The 0–0 Franck–Condon factor for ²⁰²Hg¹⁶O → ²⁰²Hg¹⁶O⁺

In the photoionization of ²⁰²Hg¹⁶O, each electronic state has a vibrational Hamiltonian H = −B d²/dρ² + V on ρ = r/rₑ > 0, where r is the bond length and z = 1 − 1/ρ. In cm⁻¹, for the reduced mass 14.821 u, without rotation or electron spin:

²⁰²Hg¹⁶O (³Π): rₑ = 2.238 Å, B = 0.2271, V = 74700z² − 234000z³ + 157000z⁴ − 78000z⁵ + 2700000z⁶, fitted to B3LYP/def2-TZVPP energies from 2.04 to 2.65 Å.
²⁰²Hg¹⁶O⁺ (²Π): rₑ = 1.998 Å, B = 0.2849, V = 219200z² − 475000z³ − 716000z⁴ − 76000z⁵ + 11000000z⁶, fitted to B3LYP/def2-TZVPP energies from 1.77 to 2.44 Å.

Outside those ranges each V is only made to keep a single well. These rounded numbers define the problem. Use energy bounds to enclose q, the squared overlap in r of the two exact ground states. All claims are about this model, not about experiment.

Bounds, including any figure marked "at least", are rounded outwards (lower ones down, upper ones up), with Eckart's ε − L and α rounded up, and β − L down. Percentages, ratios and ⟨V⟩ (as ε less the kinetic energy) come from the printed numbers, but ε − L for several functions does not.

If a trial state has energy ε, and L ≤ E₀ and ε < β ≤ E₁, then Eckart's inequality limits its angle α from the ground state: sin²α ≤ (ε − L)/(β − L), in radians. A better L is Temple's, ε − σ²/(β − ε), where σ² is the energy variance. Kratzer's potential D(z − η)² supplies a first L, and β, through its levels D(1 − η)²(1 − g/n²), with g = D/B and n = v + ½ + √(g + ¼).

For ²⁰²Hg¹⁶O, V ≥ 35720(z − 0.00134)² − 0.13 (g = 157290) gives L = 89.5, and V ≥ 36500(z − 0.004)² − 2 gives β = 267.4. The state ρ^568.36 exp(−565ρ) has kinetic energy 0.2271·565²/1135.72 = 63.83 and ⟨V⟩ ≈ 65.07, so ε ≤ 128.90. Then sin²α ≤ 39.4/177.9, and α ≤ 0.490. Its energy variance is 222.5, so Temple's bound is L = 127.29, which gives sin²α ≤ 1.61/140.1 and α ≤ 0.108. On a grid, uncertified, α = 0.020.

For ²⁰²Hg¹⁶O⁺, V ≥ 95700z² (g = 335910) gives L = 164.9, and V ≥ 97000(z − 0.002)² − 1 gives β = 493.8. The state ρ^868.64 exp(−866ρ) has kinetic energy 0.2849·866²/1736.28 = 123.06 and ⟨V⟩ ≈ 124.95, so ε ≤ 248.01. Then sin²α ≤ 83.2/328.9, and α ≤ 0.528. Its energy variance is 258.6, so Temple's bound is L = 246.95, which gives sin²α ≤ 1.06/246.8 and α ≤ 0.0656. On a grid, uncertified, α = 0.011.

In r the trial states decay as exp(−252.45755r) and exp(−433.43343r), and peak at 2.2513 and 2.0041 Å. With I(n, k) = Γ(n)/kⁿ their overlap is

I(1438, 685.89098)/√(I(1137.72, 504.9151)·I(1738.28, 866.86686)) ≈ 0.0974 ≈ cos 1.4733.

Angles between states obey the triangle inequality, so with Temple's bounds the exact states are 1.4733 ± 0.1736 apart, and 0.000 ≤ q ≤ 0.072. The table's later rows mix in neighbouring powers of ρ, equally on both sides, and θ is the angle between the two trial states.

functions | L from | ε − L of ²⁰²Hg¹⁶O | α of ²⁰²Hg¹⁶O | ε − L of ²⁰²Hg¹⁶O⁺ | α of ²⁰²Hg¹⁶O⁺ | θ | q | width/0.00908 | time
1 | Kratzer | 39.4 | 0.490 | 83.2 | 0.528 | 1.473 | [0.00, 0.81] | 8920% | –
1 | Temple | 1.61 | 0.108 | 1.06 | 0.0656 | 1.4733 | [0.000, 0.072] | 793% | 6 ms
3 | Temple | 1.61 | 0.108 | 1.05 | 0.0653 | 1.4734 | [0.000, 0.072] | 793% | 8 ms
5 | Temple | 0.0108 | 0.00883 | 0.00235 | 0.00310 | 1.47657 | [0.0067, 0.0113] | 51% | 10 ms
7 | Temple | 0.000577 | 0.00204 | 0.000262 | 0.00104 | 1.476294 | [0.0083, 0.0095] | 13% | 20 ms
9 | Temple | 7.23×10⁻⁵ | 0.000722 | 7.46×10⁻⁶ | 0.000175 | 1.4762647 | [0.00874, 0.00908] | 3.7% | 30 ms

Three functions gain almost nothing over one. From 1 to 9 functions the sum of Temple's two gaps shrinks 33000-fold, but that of the angles, which go as their square roots, only 190-fold. In the last row ²⁰²Hg¹⁶O contributes 80% of the total. Harmonic states exp(−a(r − rₑ)²/2), with a₁ = 114.507 and a₂ = 219.727 Å⁻² and centres 0.24 Å apart, would give q = [2√(a₁a₂)/(a₁ + a₂)]·exp(−0.24²a₁a₂/(a₁ + a₂)) ≈ 0.01242, too high by at least 0.0033. In the Franck–Condon approximation, at least 99.0% of the transitions leave ²⁰²Hg¹⁶O⁺ vibrationally excited. The nine functions put the zero-point energies in [128.61342, 128.61351] and [247.82961, 247.82963], so it changes by an amount in [119.2161, 119.2163] cm⁻¹.

Gaps and ratios use the printed bounds unless stated. Intermediate decimals and uncertified values are each rounded from full precision.